Raising a lower bound a few operators at a time: the π electrons of vinyl fluoride with its C1–C2 bond stretched to 2.05 Å

Vinyl fluoride (C₂H₃F, SMILES C=CF, with its heavy atoms numbered from the left), with its C1–C2 bond stretched from 1.31 to 2.05 Å. We keep 4 electrons in 3 atom-centred combinations of RHF/cc-pVDZ orbitals, and freeze the other 20. They are 1 = p(C1), 2 = p(C2), 3 = p(F).

Let a_p and b_p remove an up and a down electron from orbital p, and E_pq = a_p†a_q + b_p†b_q. Then H = Σ h_pq E_pq + ½ Σ (pq|rs) (E_pq E_rs − δ_qr E_ps) is defined by these rounded integrals, with h_pq = h_qp and (pq|rs) = (qp|rs) = (rs|pq). Any others are set to zero. That can drop small repulsion integrals, apart from their mean field, which we add to h. With that and the rounding, this H is only a model of the active space. Energies are in millihartree.
h11 = −1030, h22 = −1259, h33 = −1995, h12 = −26, h13 = 2, h23 = −107
(11|11) = 538, (11|22) = 244, (11|33) = 174, (22|22) = 592, (22|33) = 342, (33|33) = 917
(12|12) = 4, (23|23) = 4
(11|12) = −13, (11|13) = 5, (11|23) = −3, (22|12) = −19, (33|12) = −9, (33|13) = 3, (33|23) = −10

E₀ is the lowest energy of this finite-basis H for N↑ = 2 up and N↓ = 2 down electrons. Write u_p = a_p†a_p and d_p = b_p†b_p for the occupations. ⟨H⟩ is linear in the moments, the expectation values of normal-ordered products, which make up the reduced density matrices (RDMs). As H is real, we can take the state to be real, so that a product and its adjoint have the same moment. We also average every state over exchanging up and down, so that ⟨d1⟩ = ⟨u1⟩ and so on. Minimizing ⟨H⟩ over all values of the moments that meet a chosen set of necessary conditions is a semidefinite program, and gives a lower bound (the variational 2-RDM method, or bootstrap).

The N-representability conditions that we impose are:
- Sum rules: ⟨(N↑ − 2)X⟩ = ⟨(N↓ − 2)X⟩ = 0, where X is 1, a_p†a_q or b_p†b_q.
- Products of occupations have the moments of some probability distribution over determinants. Any other moment has the box bounds ±0.5.
- The square O†O has ⟨O†O⟩ ≥ 0 for every real combination O of the operators in a chosen basis, so that their moment matrix ⟨A†B⟩ is positive semidefinite. It has a block for each way of changing N↑ and N↓, up to exchanging them: a†a (with b†b and 1), a†b, aa, ba, a†a†, a†b†, a and a†. Complete blocks give the P (pair), Q (hole pair) and G (particle–hole) conditions. With only two holes, Q alone would already be exact.

This H is small enough to diagonalize, so we do that first. To make a trial state, we take the main kets of the exact lowest state, and optimize and round their amplitudes. This trial state, which we don't normalize, gives an upper bound. In its kets, pq creates the singlet pair a_p†b_q† + a_q†b_p†, and pp creates a_p†b_p†.
ψ = 50|12 33⟩ + 29|11 33⟩ − 12|13 22⟩ + 12|22 33⟩ + 9|11 23⟩
Its energy is U ≈ −4164.996. The orbitals hold 1.13, 0.94 and 1.93 electrons. By the gap we mean U minus the lower bound, and by a gain or loss a rise or fall of the lower bound. We also solve with complete blocks beforehand, and use that bound and E₀ to judge our progress and decide when to stop.

We start with an empty basis. The bound is then −4506.

At each step we look for single operators or small groups that would rule out the current minimizer, and shortlist them, mainly by cheap estimates that use ψ. We try each candidate by solving again, and keep the one that raises the bound most per operator. Those that we show or work through are picked afterwards: the winner, and a sample that favours large gains and violations. Choices are made before rounding, and ties or very near ties are broken arbitrarily. Gains, losses and computed bounds follow from the rounded gaps, so a very small gain or loss shows as zero. Moments, matrix entries, weights and other diagnostics are each rounded from unrounded values, so they can disagree in the last digits, or show as zero when small. Numbers are computed in floating point unless they are called proved. Proved bounds are rounded outwards, and the windows between them come from the printed numbers. By the minimizer we mean the optimal moments, taken near their analytic centre if they aren't unique.

The dual solution is a certificate: it writes ⟨H⟩ as the bound plus nonnegative terms, such as weighted squares. A term's slack is its value in ψ, so the slacks add up to the gap and show where the bound, or ψ, falls short. In a tight certificate, an operator's square can therefore have a large weight only if the operator nearly annihilates ψ. A certificate's split into squares isn't unique, so squares that we quote in different places can come from different splits. In tables, O combines the new operators, and perhaps some already in the basis, so that its square has a negative average at the minimizer.

Step 1. The gap is 341. We try 22 candidates, and show 6.
The off-diagonal moments that lower the minimizer's energy most, relative to ψ, are ⟨a2†a3⟩ = 0.5 (0.13 in ψ; coefficient −428 in ⟨H⟩, counting every term with this moment), ⟨d2a1†a2⟩ = 0.5 (0.11 in ψ; coefficient −76 in ⟨H⟩) and ⟨a1†a2⟩ = 0.5 (0.34 in ψ; coefficient −104 in ⟨H⟩).
add | O | ⟨O†O⟩ | in ψ | gain
1, b3†b2 | b3†b2 − 0.4 | −0.24 | 0.088 | 170
u1, a3†a2 | a3†a2 − 0.6 u1 | −0.42 | 0.078 | 197
a2†a1, a3†a1 | a3†a1 + 0.6 a2†a1 | −0.42 | 0.066 | 198
a3†a2, d1, b3†b2 | a3†a2 + b3†b2 − 0.7 d1 | −2.2 | 0.13 | 202
a2a1, a3a1 | a2a1 − 0.6 a3a1 | −0.42 | 0.066 | 198
b2a1, b2a2 | b2a2 − 0.6 b2a1 | −0.42 | 0.088 | 20
We keep a2†a1 and a3†a1. To see why a3†a1 and a2†a1 go together, note that a3†a1|13 22⟩ = a2†a1|12 33⟩. These kets have amplitudes −12 and 50 in ψ, so they cancel in a3†a1 + 0.24 a2†a1. Its square averages to 0.0014 in ψ, against 0.035 for a3†a1 alone. The new certificate has a2†a1 in the square of a3†a1 + 0.24 a2†a1, with weight 976.

Step 2. The gap is 142.6. We try 22 candidates, and show 13.
Terms with most slack, taking at most one from each block: 163⟨u1u3d1d3⟩ has 21; 106(0.5 − ⟨a1†a2⟩) has 17.
(a) The minimizer has ⟨d3a2†a3⟩ = 0.5 (0.13 in ψ; coefficient −40 in ⟨H⟩), ⟨u2⟩ = 0.5, ⟨u3⟩ = 0.97, ⟨u2d3⟩ = 0.5, ⟨u3d3⟩ = 0.94 and ⟨a2†a3⟩ = 0.12. For O = a3†b2† − a3†b3†,
⟨O†O⟩ = [1 − ⟨u2⟩ − ⟨u3⟩ + ⟨u2d3⟩] + [1 − 2⟨u3⟩ + ⟨u3d3⟩] − 2[⟨d3a2†a3⟩ − ⟨a2†a3⟩] = 0.03 + 0.00 − 0.76 = −0.73, against 0.013 in ψ.
Adding a3†b2† and a3†b3† would constrain ⟨d3a2†a3⟩, whose box-bound term has slack 10. They gain 12.1.
(b) The minimizer has ⟨d1a1†a3⟩ = −0.5 (−0.07 in ψ; coefficient 20 in ⟨H⟩), ⟨u1⟩ = 0.53 and ⟨u1u3⟩ = 0.5. For O = a3†a1 + 0.6 d1,
⟨O†O⟩ = [⟨u1⟩ − ⟨u1u3⟩] + 0.36⟨u1⟩ + 1.2⟨d1a1†a3⟩ = 0.03 + 0.19 − 0.60 = −0.38, against 0.16 in ψ.
Adding d1 would constrain ⟨d1a1†a3⟩ and ⟨d1a1†a2⟩, whose box-bound terms have slack 9 + 4 = 13. It gains 7.6.
(c) The minimizer has ⟨d2a1†a2⟩ = 0.5 (0.11 in ψ; coefficient −76 in ⟨H⟩), ⟨a1†b2†b1a2⟩ = −0.5 (0.39 in ψ; coefficient 8 in ⟨H⟩), ⟨a1†b1†b2a2⟩ = −0.5 (0.05 in ψ; coefficient 8 in ⟨H⟩), ⟨u1d1⟩ = 0.06, ⟨u1d2⟩ = 0.5, ⟨u2d2⟩ = 0 and ⟨d1a1†a2⟩ = 0.5. For O = b1a1 + b2a2 − 0.8 b2a1 − 0.8 b1a2,
⟨O†O⟩ = ⟨u1d1⟩ + ⟨u2d2⟩ + 1.28⟨u1d2⟩ + 2⟨a1†b1†b2a2⟩ − 3.2⟨d1a1†a2⟩ − 3.2⟨d2a1†a2⟩ + 1.28⟨a1†b2†b1a2⟩ = 0.70 (diagonal) − 4.84 (cross terms) = −4.14, against 0.24 in ψ.
Adding b1a1, b2a1, b1a2 and b2a2 would constrain ⟨d2a1†a2⟩, ⟨a1†b2†b1a2⟩, ⟨a1†b1†b2a2⟩ and ⟨d1a1†a2⟩, whose box-bound terms have slack 16 + 7 + 4 + 4 = 31. They gain 54.6.
Gains from other candidates: u2 → 6.1; u3 → 6.0; b2†b1 → 0.0; d2 → 1.4; d3 → 6.0; a1†b2 and a2†b2 → 16.4; a3†b2 and a3†b3 → 11.8; b2a1 and b2a2 → 14.2; a2†b2†, a2†b3† and a3†b2† → 11.2; a2†b2† and a3†b2† → 7.4.
We keep b1a1, b2a1, b1a2 and b2a2. Note that b1a1|11 33⟩ = b2a1|12 33⟩. These kets have amplitudes 29 and 50 in ψ, so they cancel in b1a1 − 0.58 b2a1. Its square averages to 0.017 in ψ, against 0.16 for b1a1 alone. The new certificate has b2a1 in the square of b2a2 + 0.84 b1a1 − 0.54 b2a1 − 0.11 b1a2, with weight 67, and its cross terms with b2a1 supply −73 of the coefficient −76 of ⟨d2a1†a2⟩ in ⟨H⟩.

Step 3. The gap is 88.0. We try 23 candidates.
Slack in each block or other part of the certificate, leaving out any that rounds to zero: box bounds 62, determinants 7, a†a 5, ba 14.
Off the diagonal, the energy is lowered most by ⟨a2†a3⟩ = 0.17 (0.13 in ψ; coefficient −428 in ⟨H⟩), ⟨d3a2†a3⟩ = 0.5 (0.13 in ψ; coefficient −40 in ⟨H⟩), ⟨a1†a2⟩ = 0.43 (0.34 in ψ; coefficient −104 in ⟨H⟩) and ⟨d1a1†a3⟩ = −0.5 (−0.07 in ψ; coefficient 20 in ⟨H⟩).
As a check, we then solve for each operator not yet in block a†a, with these gains: the constant → 4.6; u1 → 0.0; a1†a2 → 0.0; a1†a3 → 0.0; u2 → 4.8; a2†a3 → 0.0; a3†a2 → 0.0; u3 → 4.6; d1 → 8.6; b1†b2 → 0.0; b1†b3 → 0.0; b2†b1 → 0.4; d2 → 0.7; b2†b3 → 0.0; b3†b1 → 0.0; b3†b2 → 0.0; d3 → 3.8.
And for each not yet in block ba: b3a1 → 12.4; b3a2 → 5.9; b1a3 → 12.4; b2a3 → 5.9; b3a3 → 2.5.
The best of these is also the best of our candidates. We keep b3a1, which takes a pair from p(C1) and p(F).

Step 4. The gap is 75.6. We try 23 candidates, and show 6.
Terms with most slack: 106(0.5 − ⟨d3a1†a2⟩) has 19; 36(0.5 − ⟨d3a2†a3⟩) has 13.
The minimizer has ⟨d2a2†a3⟩ = −0.5 (0.09 in ψ; coefficient 0 in ⟨H⟩), ⟨u1d3⟩ = 0.5, ⟨u2d2⟩ = 0.07, ⟨u2d3⟩ = 0.5, ⟨d3a1†a2⟩ = 0.5 and ⟨a1†b3†b2a2⟩ = 0.12. For O = b2a2 + 0.9 b3a2 − 0.6 b3a1,
⟨O†O⟩ = ⟨u2d2⟩ + 0.81⟨u2d3⟩ + 0.36⟨u1d3⟩ + 1.8⟨d2a2†a3⟩ − 1.2⟨a1†b3†b2a2⟩ − 1.08⟨d3a1†a2⟩ = 0.07 + 0.41 + 0.18 − 0.90 − 0.14 − 0.54 = −0.92, against 0.39 in ψ.
Adding b3a2 would constrain ⟨d3a1†a2⟩, ⟨d2a2†a3⟩ and ⟨d2a1†a3⟩, whose box-bound terms have slack 19 + 2 + 2 = 23. It gains 2.6.
Other candidates:
add | O | ⟨O†O⟩ | in ψ | gain
a3†a2, d3 | a3†a1 − a3†a2 + 0.8 d3 | −0.88 | 0.33 | 18.4
d3 | a3†a1 + 0.5 d3 | −0.21 | 0.18 | 5.1
b3a3 | b2a2 + 0.5 b3a3 | −0.21 | 0.30 | 2.5
a2†b2†, a2†b3†, a3†b2† | a2†b2† + 0.9 a2†b3† + 0.9 a3†b2† | −3.2 | 0.03 | 6.8
a3†b2†, a3†b3† | a3†b2† − a3†b3† | −0.65 | 0.013 | 12.8
We keep a3†a2 and d3.

Step 5. The gap is 57.2. We try 24 candidates, and show 12.
Slack by part: box bounds 28, determinants 9, a†a 8, ba 12.
(a) The minimizer has ⟨u2a1†a3⟩ = −0.26 (−0.09 in ψ; coefficient 0 in ⟨H⟩), ⟨u2⟩ = 0.538, ⟨u1u2⟩ = 0.06 and ⟨u2u3⟩ = 0.48. For O = a3†a2 − 0.5 a1†a2,
⟨O†O⟩ = [⟨u2⟩ − ⟨u2u3⟩] + 0.25[⟨u2⟩ − ⟨u1u2⟩] + ⟨u2a1†a3⟩ = 0.058 + 0.120 − 0.260 = −0.082, against 0.051 in ψ.
Adding a1†a2 would constrain ⟨d3a1†a2⟩, whose box-bound term has slack 17. It gains 3.6.
(b) The minimizer has ⟨a1†b2†b1a3⟩ = 0.5 (−0.09 in ψ; coefficient 0 in ⟨H⟩), ⟨d2a1†a3⟩ = −0.5 (−0.02 in ψ; coefficient 0 in ⟨H⟩), ⟨d3a1†a2⟩ = 0.5 (0.32 in ψ; coefficient −36 in ⟨H⟩), ⟨u1d2⟩ = 0.5, ⟨u1d3⟩ = 0.5 and ⟨u2d3⟩ = 0.5. For O = b3a1 − b1a2 − b3a2,
⟨O†O⟩ = ⟨u1d3⟩ + ⟨u1d2⟩ + ⟨u2d3⟩ − 2⟨a1†b2†b1a3⟩ − 2⟨d3a1†a2⟩ + 2⟨d2a1†a3⟩ = 0.50 + 0.50 + 0.50 − 1.00 − 1.00 − 1.00 = −1.50, against 0.93 in ψ.
Adding b3a2 would constrain ⟨d3a1†a2⟩ and ⟨d2a1†a3⟩, whose box-bound terms have slack 17 + 2 = 19. It gains 3.0.
(c) The minimizer has ⟨u1d1⟩ = 0.05 (0.16 in ψ), ⟨a1†a2⟩ = 0.42 (0.34 in ψ; coefficient −104 in ⟨H⟩), ⟨d1a1†a2⟩ = 0.15 (0.24 in ψ; coefficient −52 in ⟨H⟩) and ⟨u1⟩ = 0.524. For O = a1†b1† + 0.5 a1†b2†,
⟨O†O⟩ = [1 − 2⟨u1⟩ + ⟨u1d1⟩] + 0.25[1 − ⟨u1⟩ − ⟨u2⟩ + ⟨u1d2⟩] + [⟨d1a1†a2⟩ − ⟨a1†a2⟩] = 0.002 + 0.110 − 0.270 = −0.158, against 0.026 in ψ.
Adding a1†b1† and a1†b2† gains 26.9.
Gains from other candidates: u1 → 3.6; u3 → 0.9; d1 → 2.3; b2†b1 → 1.7; b2†b3 → 3.0; b3†b2 → 4.1; a1†b1 and a1†b2 → 21.7; a2†b2†, a2†b3† and a3†b2† → 5.2; a2†b2† and a3†b3† → 4.0.
We keep a1†b1† and a1†b2†. Note that a1†b1†|22 33⟩ = −a1†b2†|12 33⟩. These kets have amplitudes 12 and 50 in ψ, so they cancel in a1†b1† + 0.24 a1†b2†. Its square averages to 0 in ψ, against 0.022 for a1†b1† alone. The new certificate has a1†b2† in the square of a1†b1† + 0.23 a1†b2†, with weight 443.

Step 6. The gap is 30.3. We try 30 candidates, and show 13.
(a) The minimizer has ⟨a1†a2⟩ = 0.39 (0.34 in ψ; coefficient −104 in ⟨H⟩), ⟨u2⟩ = 0.495 (0.468 in ψ), ⟨u2d2⟩ = 0.02 (0.07 in ψ), ⟨u1⟩ = 0.58, ⟨u1d2⟩ = 0.47 and ⟨d2a1†a2⟩ = 0.10. For O = a2†b2† + 0.6 a1†b2†,
⟨O†O⟩ = [1 − 2⟨u2⟩ + ⟨u2d2⟩] + 0.36[1 − ⟨u1⟩ − ⟨u2⟩ + ⟨u1d2⟩] + 1.2[⟨d2a1†a2⟩ − ⟨a1†a2⟩] = 0.030 + 0.142 − 0.348 = −0.176, against less than 0.001 in ψ.
Adding a2†b2† gains 13.4.
(b) The minimizer has ⟨a2†b3†b2a3⟩ = −0.5 (0.01 in ψ; coefficient 8 in ⟨H⟩), ⟨u3⟩ = 0.92 and ⟨u2d3⟩ = 0.49. For O = a2†b3† + a3†b2†,
⟨O†O⟩ = 2[1 − ⟨u2⟩ − ⟨u3⟩ + ⟨u2d3⟩] + 2⟨a2†b3†b2a3⟩ = 0.15 − 1.00 = −0.85, against 0.050 in ψ.
Adding a2†b3† and a3†b2† gains 3.5, though neither helps alone.
Gains from other candidates: u2 → 3.8; u3 → 2.1; b2†b1 → 0.7; b2†b3 → 3.1; b3†b2 → 4.9; a1†b1 and a2†b1 → 10.5; a2†b3 and a3†b2 → 4.0; b3a2 → 1.9; b2a3 → 1.2; b3a3 → 3.4; a2†b1† → 1.1.
We keep a2†b2†, which puts a pair into p(C2). Note that a2†b2†|11 33⟩ = −a1†b2†|12 33⟩. These kets have amplitudes 29 and 50 in ψ, so they cancel in a2†b2† + 0.58 a1†b2†. Its square averages to 0 in ψ, against 0.13 for a2†b2† alone. The new certificate has a2†b2† in the square of a2†b2† − 0.56 a1†b1† + 0.43 a1†b2†, with weight 113, and its cross terms with a2†b2† supply −97 of the coefficient −104 of ⟨a1†a2⟩ in ⟨H⟩.

Step 7. The gap is 16.87. We try 30 candidates, and show 8.
Terms with most slack: 8.0(0.5 + ⟨a2†b3†b2a3⟩) has 4.1; 8.0(0.5 + ⟨a2†b2†b3a3⟩) has 4.0.
Off the diagonal, the energy is lowered most by ⟨a2†a3⟩ = 0.157 (0.134 in ψ; coefficient −428 in ⟨H⟩), ⟨a2†b3†b2a3⟩ = −0.5 (0.01 in ψ; coefficient 8 in ⟨H⟩), ⟨a2†b2†b3a3⟩ = −0.5 (0.00 in ψ; coefficient 8 in ⟨H⟩) and ⟨d1a1†a3⟩ = −0.21 (−0.07 in ψ; coefficient 20 in ⟨H⟩).
add | O | ⟨O†O⟩ | in ψ | gain
u2 | a3†a1 + 0.6 u2 | −0.26 | 0.093 | 3.63
a2†a3, b2†b3, b3†b2 | a3†a2 + b3†b2 + 0.6 a2†a3 + 0.6 b2†b3 | −2.1 | 0.49 | 8.05
b2†b3 | a3†a2 + 0.6 b2†b3 | −0.36 | 0.23 | 3.48
b3†b2 | a3†a2 + b3†b2 | −0.91 | 0.10 | 4.24
a1†b2, a3†b2 | a1†b2 − a3†b2 | −1.0 | 0.02 | 1.91
b3a3 | b2a2 + 0.5 b3a3 | −0.23 | 0.30 | 2.39
a3†b1† | a1†b1† − a3†b1† | −0.35 | 0 | 2.01
a3†b3† | a3†b3† + 0.9 a2†b2† | −0.81 | 0.11 | 4.00
We keep b3†b2, which moves an electron from p(C2) to p(F). Since b3†b2 puts an electron into the nearly full p(F), it nearly annihilates ψ, and its square averages to only 0.035 there. The new certificate has b3†b2 in the square of a3†a2 − 0.25 d3 + 0.13 a2†a1 + 0.05 b3†b2, with weight 79, and its cross terms with b3†b2 supply all of the coefficient 8 of ⟨a2†b3†b2a3⟩ in ⟨H⟩.

Step 8. The gap is 12.63. We try 30 candidates, and show 11.
(a) The minimizer has ⟨u2a1†a3⟩ = −0.39 (−0.09 in ψ; coefficient 0 in ⟨H⟩), ⟨u1u2⟩ = 0.05 and ⟨u2u3⟩ = 0.42. For O = a2a1 − 0.6 a3a2,
⟨O†O⟩ = ⟨u1u2⟩ + 0.36⟨u2u3⟩ + 1.2⟨u2a1†a3⟩ = 0.05 + 0.15 − 0.47 = −0.27, against 0.080 in ψ.
Adding a2a1 and a3a2 gains 1.77.
(b) The minimizer has ⟨u1⟩ = 0.58, ⟨u2⟩ = 0.47 and ⟨u1u3⟩ = 0.53. For O = a3†a1 + 0.6 u2,
⟨O†O⟩ = [⟨u1⟩ − ⟨u1u3⟩] + 0.36⟨u2⟩ + 1.2⟨u2a1†a3⟩ = 0.05 + 0.17 − 0.47 = −0.25, against 0.093 in ψ.
Adding u2 gains 3.43.
(c) The minimizer has ⟨a2†b2†b3a3⟩ = −0.5 (0.00 in ψ; coefficient 8 in ⟨H⟩), ⟨u3⟩ = 0.95, ⟨u2d2⟩ = 0.05 and ⟨u3d3⟩ = 0.91. For O = a3†b3† + 0.9 a2†b2†,
⟨O†O⟩ = [1 − 2⟨u3⟩ + ⟨u3d3⟩] + 0.81[1 − 2⟨u2⟩ + ⟨u2d2⟩] + 1.8⟨a2†b2†b3a3⟩ = 0.01 + 0.09 − 0.90 = −0.80, against 0.11 in ψ.
Adding a3†b3† would constrain ⟨a2†b2†b3a3⟩, whose box-bound term has slack 4.0. It gains 4.00.
Gains from other candidates: a2†a3 → 3.80; d1 → 0.48; d2 → 1.99; b3†b1 → 1.96; a1†b2, a2†b3 and a3†b2 → 5.34; a1†b2 and a3†b2 → 1.91; a3†b1 and a3†b3 → 1.91; a3†b2† → 0.00.
We keep a3†b3†, which puts a pair into p(F). Since a3†b3† puts an electron into the nearly full p(F), it nearly annihilates ψ, and its square averages to about 0 there. The new certificate has a3†b3† in the square of a3†b3† + 0.007 a2†b2†, with weight 604, and its cross terms with a3†b3† supply all of the coefficient 8 of ⟨a2†b2†b3a3⟩ in ⟨H⟩.

Step 9. The gap is 8.63. We try 30 candidates, and show 10.
Slack by part: box bounds 1.9, a†a 2.7, ba 3.9, a†b† 0.1.
Terms with most slack: the square of b2a2 + 0.66 b1a1 − 0.33 b2a1 − 0.32 b1a2 + … with weight 108 has 3.0; 4.0(0.5 + ⟨d2a1†a3⟩) has 1.9; the square of a3†a1 + 0.32 a2†a1 + 0.19 a3†a2 − 0.05 d3 + … with weight 504 has 1.9.
(a) The minimizer has ⟨u2a1†a3⟩ = −0.39 (−0.09 in ψ; coefficient 0 in ⟨H⟩), ⟨u1⟩ = 0.58, ⟨u2⟩ = 0.47 and ⟨u1u3⟩ = 0.53. For O = a3†a1 + 0.6 u2,
⟨O†O⟩ = [⟨u1⟩ − ⟨u1u3⟩] + 0.36⟨u2⟩ + 1.2⟨u2a1†a3⟩ = 0.05 + 0.17 − 0.47 = −0.25, against 0.093 in ψ.
Adding u2 gains 3.43.
(b) The minimizer has ⟨a1†a3⟩ = −0.39 (−0.09 in ψ; coefficient 8 in ⟨H⟩), ⟨u3⟩ = 0.95 and ⟨d3a1†a3⟩ = −0.09. For O = a3†a1 − 0.6 d3 + 0.8,
⟨O†O⟩ = [⟨u1⟩ − ⟨u1u3⟩] + 0.36⟨u3⟩ + 0.64 − 1.2⟨d3a1†a3⟩ + 1.6⟨a1†a3⟩ − 0.96⟨u3⟩ = 0.05 + 0.34 + 0.64 + 0.11 − 0.62 − 0.91 = −0.39, against 0.059 in ψ.
Adding the constant gains 2.65.
(c) The minimizer has ⟨u1d3⟩ = 0.55 and ⟨u3d3⟩ = 0.91. For O = a3†b1† − a3†b3†,
⟨O†O⟩ = [1 − ⟨u1⟩ − ⟨u3⟩ + ⟨u1d3⟩] + [1 − 2⟨u3⟩ + ⟨u3d3⟩] − 2[⟨d3a1†a3⟩ − ⟨a1†a3⟩] = 0.02 + 0.01 − 0.60 = −0.57, against 0.022 in ψ.
Adding a3†b1† gains 3.33.
Gains from other candidates: u2, b1†b3 and d2 → 4.14; d2 → 1.98; a1†b2 and a3†b2 → 1.91; a1†b3† → 3.39; a2†b1† → 0.64; a2†b3† → 1.15; a3†b2† → 1.18.
We keep u2, which counts the up electrons in p(C2). The new certificate has u2 in the square of a3†a2 + 0.3 u2 − 0.29 d3 + 0.21 a3†a1 + …, with weight 63.

Step 10. The gap is 5.20. We try 28 candidates, and show 10.
(a) The minimizer has ⟨a1†b2†b1a2⟩ = 0.433 (0.39 in ψ; coefficient 8 in ⟨H⟩), ⟨u1⟩ = 0.577, ⟨u2⟩ = 0.467 and ⟨u1d2⟩ = 0.433. For O = a1†b2† − a2†b1†,
⟨O†O⟩ = 2[1 − ⟨u1⟩ − ⟨u2⟩ + ⟨u1d2⟩] − 2⟨a1†b2†b1a2⟩ = 0.778 − 0.866 = −0.088, against 0 in ψ.
Adding a2†b1† gains 0.63.
(b) The minimizer has ⟨a1†b2†b1a3⟩ = 0.01 (−0.09 in ψ; coefficient 0 in ⟨H⟩) and ⟨a1†b3†b2a2⟩ = 0.09 (0.05 in ψ; coefficient 0 in ⟨H⟩). For A = a2†b2†, B = a3†b1† and C = a1†b2†,
⟨A†A⟩ = 1 − 2⟨u2⟩ + ⟨u2d2⟩ = 0.11
⟨A†B⟩ = ⟨a1†b3†b2a2⟩ = 0.09, ⟨B†B⟩ = 1 − ⟨u1⟩ − ⟨u3⟩ + ⟨u1d3⟩ = 0.01
⟨A†C⟩ = −⟨a1†a2⟩ + ⟨d2a1†a2⟩ = −0.21, ⟨B†C⟩ = ⟨a1†b2†b1a3⟩ = 0.01, ⟨C†C⟩ = 1 − ⟨u1⟩ − ⟨u2⟩ + ⟨u1d2⟩ = 0.39
So O = A − B + 0.5C has ⟨O†O⟩ = −0.18, against 0.010 in ψ.
Adding a3†b1† gains 1.94.
(c) The minimizer has ⟨a1†b2†b1a3⟩ = 0.01 (−0.09 in ψ; coefficient 0 in ⟨H⟩), ⟨u1u2⟩ = 0.04, ⟨u1u3⟩ = 0.53 and ⟨u1a2†a3⟩ = 0.153. For O = a3†a1 + 0.6 a2†a1 − 0.5 b2†b1,
⟨O†O⟩ = [⟨u1⟩ − ⟨u1u3⟩] + 0.61[⟨u1⟩ − ⟨u1u2⟩] − 1.2⟨u1a2†a3⟩ − ⟨a1†b2†b1a3⟩ − 0.6⟨a1†b2†b1a2⟩ = 0.047 + 0.328 − 0.184 − 0.010 − 0.260 = −0.079, against 0.059 in ψ.
Adding b2†b1 gains 0.73.
Gains from other candidates: b1†b2 → 0.04; d2 → 0.63; a1†b1, a2†b2 and a3†b2 → 0.83; a3†b1 and a3†b2 → 2.00; b1a3 → 0.04; b2a3 → 0.55; a1†b3† → 2.01.
We keep a1†b3†, which puts a pair into p(C1) and p(F). Note that a1†b3†|13 22⟩ = −a2†b2†|11 33⟩. These kets have amplitudes −12 and 29 in ψ, so they cancel in a1†b3† − 0.41 a2†b2†. Its square averages to less than 0.00001 in ψ, against 0.022 for a1†b3† alone. The new certificate has a1†b3† in the square of a3†b3† − 0.8 a1†b3† + 0.14 a2†b2† − 0.05 a1†b2† + …, with weight 74.

Step 11. The gap is 3.19. We try 28 candidates, and show 7.
(a) The minimizer has ⟨a1†b2†b3a2⟩ = 0 (0.07 in ψ; coefficient 0 in ⟨H⟩) and ⟨u2d2⟩ = 0.047 (0.067 in ψ). For A = a2†b2†, B = a2†b3† and C = a1†b2†,
⟨A†A⟩ = 1 − 2⟨u2⟩ + ⟨u2d2⟩ = 0.12
⟨A†B⟩ = −⟨a2†a3⟩ + ⟨d2a2†a3⟩ = −0.059, ⟨B†B⟩ = 1 − ⟨u2⟩ − ⟨u3⟩ + ⟨u2d3⟩ = 0.03
⟨A†C⟩ = −⟨a1†a2⟩ + ⟨d2a1†a2⟩ = −0.21, ⟨B†C⟩ = ⟨a1†b2†b3a2⟩ = 0, ⟨C†C⟩ = 1 − ⟨u1⟩ − ⟨u2⟩ + ⟨u1d2⟩ = 0.39
So O = A + 0.9B + 0.5C has ⟨O†O⟩ = −0.074, against 0.0026 in ψ.
Adding a2†b3† gains 2.39.
(b) The minimizer has ⟨d1a2†a3⟩ = 0.071 (0.041 in ψ; coefficient −12 in ⟨H⟩), ⟨a1†b2†b1a3⟩ = −0.115 (−0.093 in ψ; coefficient 0 in ⟨H⟩), ⟨u1d2⟩ = 0.432, ⟨u1d3⟩ = 0.55, ⟨a1†b2†b1a2⟩ = 0.388 and ⟨a1†b3†b1a3⟩ = 0. For O = b2a1 − b1a2 − 0.3 b3a1 + 0.3 b1a3,
⟨O†O⟩ = 2⟨u1d2⟩ + 0.18⟨u1d3⟩ − 2⟨a1†b2†b1a2⟩ − 1.2⟨d1a2†a3⟩ + 1.2⟨a1†b2†b1a3⟩ − 0.18⟨a1†b3†b1a3⟩ = 0.864 + 0.099 − 0.776 − 0.085 − 0.138 + 0.000 = −0.036, against 0.0051 in ψ.
Adding b1a3 gains 0.00.
Gains from other candidates: u1 → 0.12; d2 → 1.16; a3†b1 and a3†b2 → 0.83; a3†b1† → 0.07; a3†b2† → 2.30.
We keep a2†b3†, which puts a pair into p(C2) and p(F).

Step 12. The gap is 0.801. We try 25 candidates.
Slack by part: a†a 0.28, ba 0.25, a†b† 0.27.
Terms with most slack: the square of a3†b3† − 0.04 a1†b1† − 0.04 a1†b3† + 0.03 a2†b3† + … with weight 1174 has 0.27; the square of b1a1 + 0.41 b2a2 − 0.37 b2a1 − 0.37 b1a2 with weight 29 has 0.26.
As a check, we then solve for each operator not yet in block a†a, with these gains: the constant → 0.019; u1 → 0.042; a1†a2 → 0.097; a1†a3 → 0.022; a2†a3 → 0.038; u3 → 0.029; d1 → 0.110; b1†b2 → 0.060; b1†b3 → 0.009; b2†b1 → 0.217; d2 → 0.056; b2†b3 → 0.028; b3†b1 → 0.232.
And for each not yet in block ba: b3a2 → 0.003; b1a3 → 0.000; b2a3 → 0.003; b3a3 → 0.004.
And for each not yet in block a†b†: a2†b1† → 0.340; a3†b1† → 0.216; a3†b2† → 0.132.
The best of these is also the best of our candidates. We keep a2†b1†, which puts a pair into p(C1) and p(C2).

With 18 operators added, the bound is −4165.457 and the gap is 0.461. We stop here, because little is left to gain in this way.

Gains from completing one block: a†a → 0.047; a†b → 0.047; aa → 0.000; ba → 0.030; a†a† → 0.000; a†b† → 0.047.
Completing every block, which gives all of P, Q and G, would leave a gap of 0.414. Adding the T1 and T2 conditions as well, ⟨O†O + OO†⟩ ≥ 0 for every cubic O, would leave 0.414.

Call an orbital full if it holds over 1.5 electrons in ψ, empty if under 0.5, and otherwise half-full. This is what the bound loses when a whole class of operators is taken out of the basis, leaving aside the constant and any linear operators:
takes electrons from | puts them into | operators | loss
half-full | half-full | 2 | 0.031
half-full | full | 3 | 4.05
full | full | 1 | 0.240
half-full, half-full | – | 4 | 0.000
full, half-full | – | 1 | 0.000
– | half-full, half-full | 4 | 45.6
– | full, half-full | 2 | 4.11
– | full, full | 1 | 4.63

For a proof in whole numbers, we take the conditions that we chose, and leave out operators or split blocks wherever that loses little. We then search for whole numbers near their sum-of-squares certificate for 10⟨H⟩, by lattice reduction and simulated annealing. Each Gram matrix Z below is given by its lower triangle. It is positive semidefinite, since in Gaussian elimination no pivot is negative, and a zero pivot has only zeros beside it, and so Σ Z_AB ⟨A†B⟩ ≥ 0.

a3†a2: 106
b3†b2: 40 32
d3: −29 −12 8
u2: 19 4 −5 4
Pivots: 106, 17, 0, 0

a3†b3†: 16345
a2†b3†: 2252 11130
a1†b3†: −140 1340 10906
a1†b1†: 0 0 −100 5261
a2†b2†: 40 2419 0 40 2657
a1†b2†: 0 0 2363 648 517 989
a2†b1†: 0 −200 0 612 623 40 511
Pivots: 16345, 10820, 10734, 5260, 2110, 225, 0.15

Sum rules: (N↑ − 2)(−360 a1†a2 − 120 a2†a3 − 3040 b1†b2 + 400 b1†b3 − 4846 b2†b3)
Subtract the averages of all these from 10⟨H⟩. For example, these coefficients of 10⟨H⟩ split as follows:
⟨a1†a2⟩: −1040 = −7480 (a†b†) + 6440 (sum rules)
⟨a2†a3⟩: −4280 = −24 (a†a) − 14068 (a†b†) + 9812 (sum rules)
⟨d1a1†a2⟩: −520 = 2520 (a†b†) − 3040 (sum rules)
⟨u3a1†a2⟩: −360 = −360 (sum rules)
⟨d2a1†a2⟩: −760 = 2280 (a†b†) − 3040 (sum rules)
⟨d3a1†a2⟩: −360 = 2680 (a†b†) − 3040 (sum rules)
⟨d3a2†a3⟩: −400 = −58 (a†a) + 4504 (a†b†) − 4846 (sum rules)
The part of the remainder that has only occupations is −47799 + 2328⟨u1⟩ − 7378⟨u2⟩ + 14818⟨u3⟩ + 4800⟨u1u2⟩ + 3480⟨u1u3⟩ + 119⟨u1d1⟩ + 3380⟨u1d2⟩ − 7426⟨u1d3⟩ + 6898⟨u2u3⟩ + 3263⟨u2d2⟩ − 4280⟨u2d3⟩ − 7175⟨u3d3⟩.
Its values on determinants, each averaged with its image under the exchange of up and down, are −41655 on u1u2d1d3, −41655 on u1u2d2d3, −41655 on u1u3d1d3, −41655 on u1u3d2d3, −41653 on u2u3d2d3 and −41287 on u1u2d1d2.
Every other moment cancels.
So E₀ ≥ −41655/10. The computed bound was −4165.457, so this shorter proof gives up 0.043.

With the trial state, we have proved −4165.500 ≤ E₀ ≤ −4164.995, a window of 0.505. Our earlier diagonalization gave E₀ ≈ −4165.409, so the lower bound is off by 0.091 and the upper by 0.414.